18 free fermions in a polyomino of 16 squares

· · · A · B ·
· · C D E F G
· · H I J K L
M N O · · P ·

A to P are unit squares. Spinless fermions fill the lowest 18 levels λₙ of the continuum −∇² in their union, which has hard walls. Bound each level and the total energy. How sharp is Yang's inequality?

Bounds are rounded outwards (lower ones down, upper ones up). Gaps and percentages come from the printed bounds.

With area 16, the Li–Yau bound on the sum is 2π×18²/16 ≥ 127.2. Cutting the region into rectangles, and freeing each side that isn't entirely wall, lowers every level. A rectangle's levels are π² times the sum of (half-waves/length)² along x and y:

piece | size | hard on | levels/π²
A, B | 1×1 | left, right, top | 1 + (1/2)² = 5/4; too high: 1 + (3/2)² = 13/4
CDEFGHIJKL | 5×2 | left, right | (1/5)² + 0 = 1/25; (2/5)² + 0 = 4/25; (1/5)² + (1/2)² = 29/100; (3/5)² + 0 = 9/25; (2/5)² + (1/2)² = 41/100; (3/5)² + (1/2)² = 61/100; (4/5)² + 0 = 16/25; (4/5)² + (1/2)² = 89/100; 1 + 0 = 1; (1/5)² + 1 = 26/25; (2/5)² + 1 = 29/25; 1 + (1/2)² = 5/4; (3/5)² + 1 = 34/25; too high: (6/5)² + 0 = 36/25
MN | 2×1 | left, bottom, top | (1/4)² + 1 = 17/16; too high: (3/4)² + 1 = 25/16
O | 1×1 | right, bottom | (1/2)² + (1/2)² = 1/2; too high: (1/2)² + (3/2)² = 5/2
P | 1×1 | left, right, bottom | 1 + (1/2)² = 5/4; too high: 1 + (3/2)² = 13/4

Hard partitions raise every level:

piece | size | levels/π²
A, B, P | 1×1 | 1 + 1 = 2; too high: 1 + 2² = 5
CDEFGHIJKL | 5×2 | (1/5)² + (1/2)² = 29/100; (2/5)² + (1/2)² = 41/100; (3/5)² + (1/2)² = 61/100; (4/5)² + (1/2)² = 89/100; (1/5)² + 1 = 26/25; (2/5)² + 1 = 29/25; 1 + (1/2)² = 5/4; (3/5)² + 1 = 34/25; (4/5)² + 1 = 41/25; (6/5)² + (1/2)² = 169/100; 1 + 1 = 2; (7/5)² + (1/2)² = 221/100; too high: (1/5)² + (3/2)² = 229/100
MNO | 3×1 | (1/3)² + 1 = 10/9; (2/3)² + 1 = 13/9; 1 + 1 = 2; too high: (4/3)² + 1 = 25/9

Crouzeix–Raviart levels μₙ on triangles of diameter at most h give 1/λₙ ≤ 1/μₙ + (0.1893h)² (Liu). This proves λ₂₁ ≥ 22.4, which lets the Lehmann–Goerisch method turn 20 piecewise polynomial Ritz functions into lower bounds. Level by level, there are four lower bounds and two upper ones:

n | ≥ cut | ≥ enclosing 7×4 box | ≥ Liu | ≥ Lehmann | ≤ Ritz | ≤ partitioned
1 | 0.39 | 0.81 | 2.48 | 2.51554 | 2.51556 | 2.87
2 | 1.57 | 1.42 | 3.51 | 3.55396 | 3.55399 | 4.05
3 | 2.86 | 2.42 | 5.74 | 5.78968 | 5.78970 | 6.03
4 | 3.55 | 2.66 | 7.76 | 7.88948 | 7.88955 | 8.79
5 | 4.04 | 3.27 | 7.99 | 8.13737 | 8.13744 | 10.27
6 | 4.93 | 3.83 | 8.95 | 9.07620 | 9.07624 | 10.97
7 | 6.02 | 4.28 | 9.69 | 9.84283 | 9.84290 | 11.45
8 | 6.31 | 5.65 | 11.41 | 11.55251 | 11.55258 | 12.34
9 | 8.78 | 5.69 | 11.94 | 12.10849 | 12.10856 | 13.43
10 | 9.86 | 5.75 | 12.88 | 13.07792 | 13.07800 | 14.26
11 | 10.26 | 6.35 | 13.48 | 13.71533 | 13.71544 | 16.19
12 | 10.48 | 7.36 | 14.16 | 14.39352 | 14.39362 | 16.68
13 | 11.44 | 7.50 | 14.78 | 15.00310 | 15.00318 | 19.74
14 | 12.33 | 7.86 | 16.14 | 16.38673 | 16.38697 | 19.74
15 | 12.33 | 8.77 | 16.57 | 16.84226 | 16.84249 | 19.74
16 | 12.33 | 9.71 | 17.80 | 18.13238 | 18.13253 | 19.74
17 | 12.33 | 10.07 | 19.35 | 19.73917 | 19.73922 | 19.74
18 | 13.42 | 10.48 | 20.85 | 21.27618 | 21.27860 | 21.82

Below, bracketing sums the cut and partitioned columns, and the finer Liu row and the last row sum theirs. The other rows are separate runs. Rows with a polynomial degree use Lehmann–Goerisch and Ritz, on meshes that are plain or graded towards the re-entrant corners. Liu's totals are compared with the last upper bound.

method | size | total ≥ | total ≤ | gap/upper | time
bracketing | 6 and 5 pieces | 143 | 248 | 42% | –
Liu, h = 0.50 | 358 edges | 177.8 | – | 19% | 70 ms
Liu, h = 0.13 | 6040 edges | 215.4 | – | 1.7% | 1.0 s
degree 2 | 103 functions | no bound, as Ritz value 20 is 25.63 | 237.5 | – | 10 ms
degree 3 | 250 functions | 203 | 221 | 8.1% | 40 ms
degree 3, graded | 1066 functions | 214.1 | 219.4 | 2.4% | 0.1 s
degree 5, graded | 5376 functions | 219.0326 | 219.0366 | 0.0018% | 0.6 s

In the plane, Yang's second inequality limits each level to three times the mean of those before it. For n = 2 to 18, the Ritz values make that at most 7.55, 9.11, 11.9, 14.9, 16.8, 18.5, 20.1, 21.9, 23.5, 25.1, 26.6, 28.0, 29.3, 30.7, 32.0, 33.4, 34.9. It comes closest at n = 4, where Lehmann's bound is 66% of the limit.